A dilute two-dimensional Bose gas with three repulsive steps

Spinless bosons fill the plane, with ħ = mass = 1 and a pair potential v(r) that is 25 up to r = 0.8, 16 up to r = 0.9, 2.25 up to r = 1 and 0 beyond. We bound the ground-state energy per particle, e, in the thermodynamic limit, at the densities n = 0.00002, n = 5×10⁻¹², n = 10⁻¹⁵ and n = 5×10⁻³⁷.

Bounds on e are rounded outwards (lower ones down, upper ones up), and the gaps between them come from the printed numbers. Each k² is rounded down.

Solve ∇²f = vf outwards, with I₀(κr) and K₀(κr), κ = √v: κ = 5 gives f′/f = 4.318 at r = 0.8, κ = 4 gives f′/f = 3.820 at r = 0.9 and κ = 1.5 gives f′/f = 2.6865 at r = 1. Matching ln(r/a) gives the scattering length a = exp(−1/2.6865) = 0.6892. Energies marked * are in units of the dilute limit, 2πn/|ln na²|.

Dyson's lemma. If −∇²f + vf = k²f has f > 0 and f′ ≥ 0 up to R, then integrating along rays in the other particles' Voronoi cells gives H ≥ k²X/2, where X counts the particles with a neighbour within R. The others form a packing, so their share is at most 2/(√3 nR²) (Thue), and e ≥ k²(1 − share)/2.

From above, take such an f with f′(b) just above 0, scaled to 1 from b on. Its product over pairs has e = (n/2)∫g(v − ½∇²ln f) (Jackson–Feenberg). The bracket is nonnegative, and as f ≤ 1 the pair distribution obeys g ≤ f²/(1 − h)², with h = n∫(1 − f²). So e ≤ e₂/(1 − h)², where e₂ = (n/2)∫(f′² + vf²).

Quantity | n = 0.00002 | n = 5×10⁻¹² | n = 10⁻¹⁵ | n = 5×10⁻³⁷
na² | 9.50×10⁻⁶ | 2.37×10⁻¹² | 4.75×10⁻¹⁶ | 2.37×10⁻³⁷
R | 320 | 670000 | 4.7×10⁷ | 2.1×10¹⁸
k² | 0.0000036 | 3.41×10⁻¹³ | 5.23×10⁻¹⁷ | 1.08×10⁻³⁸
packed share | 0.564 | 0.514 | 0.523 | 0.5237
e* ≥ | 0.0722 | 0.0705 | 0.0700 | 0.0690
b | 100 | 200000 | 1.5×10⁷ | 6×10¹⁷
h | 0.06549 | 0.02545 | 0.0212 | 0.00693
e₂* | 1.21510 | 1.08448 | 1.0593 | 1.0268
e* ≤ | 1.3914 | 1.1419 | 1.1057 | 1.0412

Cells (Lieb–Yngvason). In Neumann cells of side ℓ, keep a share η of the kinetic energy, with gap Δ = ηπ²/(2ℓ²), and turn the rest into UX, with U = (1 − η)k²/2. In the constant state |0⟩ of p particles, let q be the chance that a pair is within R, and q₀ ≤ 1 its value without walls. Then ⟨X⟩ ≥ x = p(q/q₀)(1 − (1 − q₀)^(p−1)), and counting pairs gives ⟨X²⟩/⟨X⟩ ≤ w = min(p, p(p − 1)q[2 + (p − 2)(4q₀ + (p − 3)q)]/x). Since X ≥ X|0⟩⟨0|X/⟨X⟩, the cell's energy Eₚ is at least the smaller root of E² − (Δ + Uw)E + ΔUx, and E₁ = 0. If Eₚ ≥ μp − c up to a p at which Eₚ ≥ μp, superadditivity extends that to all p, and e ≥ μ − c/(nℓ²). The tables show a few p, and their x, w and Eₚ* use unrounded inputs.

n = 0.00002: ℓ = 310, R = 100, k² = 0.0000469 and η = 0.62 give Δ* = 2.93, U* = 0.820 and q = 0.2428. Take μ* = 0.24387.
p | 2 | 3 | 5
x | 0.4856 | 1.219 | 2.951
w | 2.000 | 3.000 | 5.000
Eₚ* | 0.27143 | 0.61296 | 1.2206
Eₚ* − μ*p | −0.21631 | −0.11865 | 0.00125
The worst of all p ≤ 5 is p = 1, so e* ≥ 0.24387 − 0.24387/1.922, which certifies 0.116.

n = 5×10⁻¹²: ℓ = 630000, R = 200000, k² = 4.22×10⁻¹² and η = 0.45 give Δ* = 4.77, U* = 0.989 and q = 0.2364. Take μ* = 0.3468.
p | 2 | 4 | 6
x | 0.4727 | 2.033 | 3.812
w | 2.000 | 4.000 | 6.000
Eₚ* | 0.3484 | 1.289 | 2.086
Eₚ* − μ*p | −0.3452 | −0.0982 | 0.0052
The worst of all p ≤ 6 is p = 1, so e* ≥ 0.3468 − 0.3468/1.9845, which certifies 0.172.

n = 10⁻¹⁵: ℓ = 4.7×10⁷, R = 1.5×10⁷, k² = 5.5×10⁻¹⁶ and η = 0.38 give Δ* = 4.77, U* = 0.957 and q = 0.2385. Take μ* = 0.34367.
p | 2 | 4 | 6
x | 0.4770 | 2.044 | 3.822
w | 2.000 | 4.000 | 6.000
Eₚ* | 0.34346 | 1.2738 | 2.0650
Eₚ* − μ*p | −0.34388 | −0.10088 | 0.00298
The worst of all p ≤ 6 is p = 2, so e* ≥ 0.34367 − 0.34388/2.209, which certifies 0.187.

n = 5×10⁻³⁷: ℓ = 2×10¹⁸, R = 6.9×10¹⁷, k² = 1.03×10⁻³⁷ and η = 0.23 give Δ* = 7.62, U* = 1.06 and q = 0.2715. Take μ* = 0.4751.
p | 2 | 4 | 6
x | 0.5430 | 2.192 | 3.938
w | 2.000 | 4.000 | 6.000
Eₚ* | 0.4749 | 1.756 | 2.867
Eₚ* − μ*p | −0.4753 | −0.1444 | 0.0164
The worst of all p ≤ 6 is p = 2, so e* ≥ 0.4751 − 0.4753/2, which certifies 0.237.

Result | n = 0.00002 | n = 5×10⁻¹² | n = 10⁻¹⁵ | n = 5×10⁻³⁷
e* ≥, cells reoptimized for Temple's Ux(Δ − Uw)/(Δ − Ux) | 0.0838 | 0.136 | 0.156 | 0.218
best gap/upper bound | 92% | 85% | 83% | 77%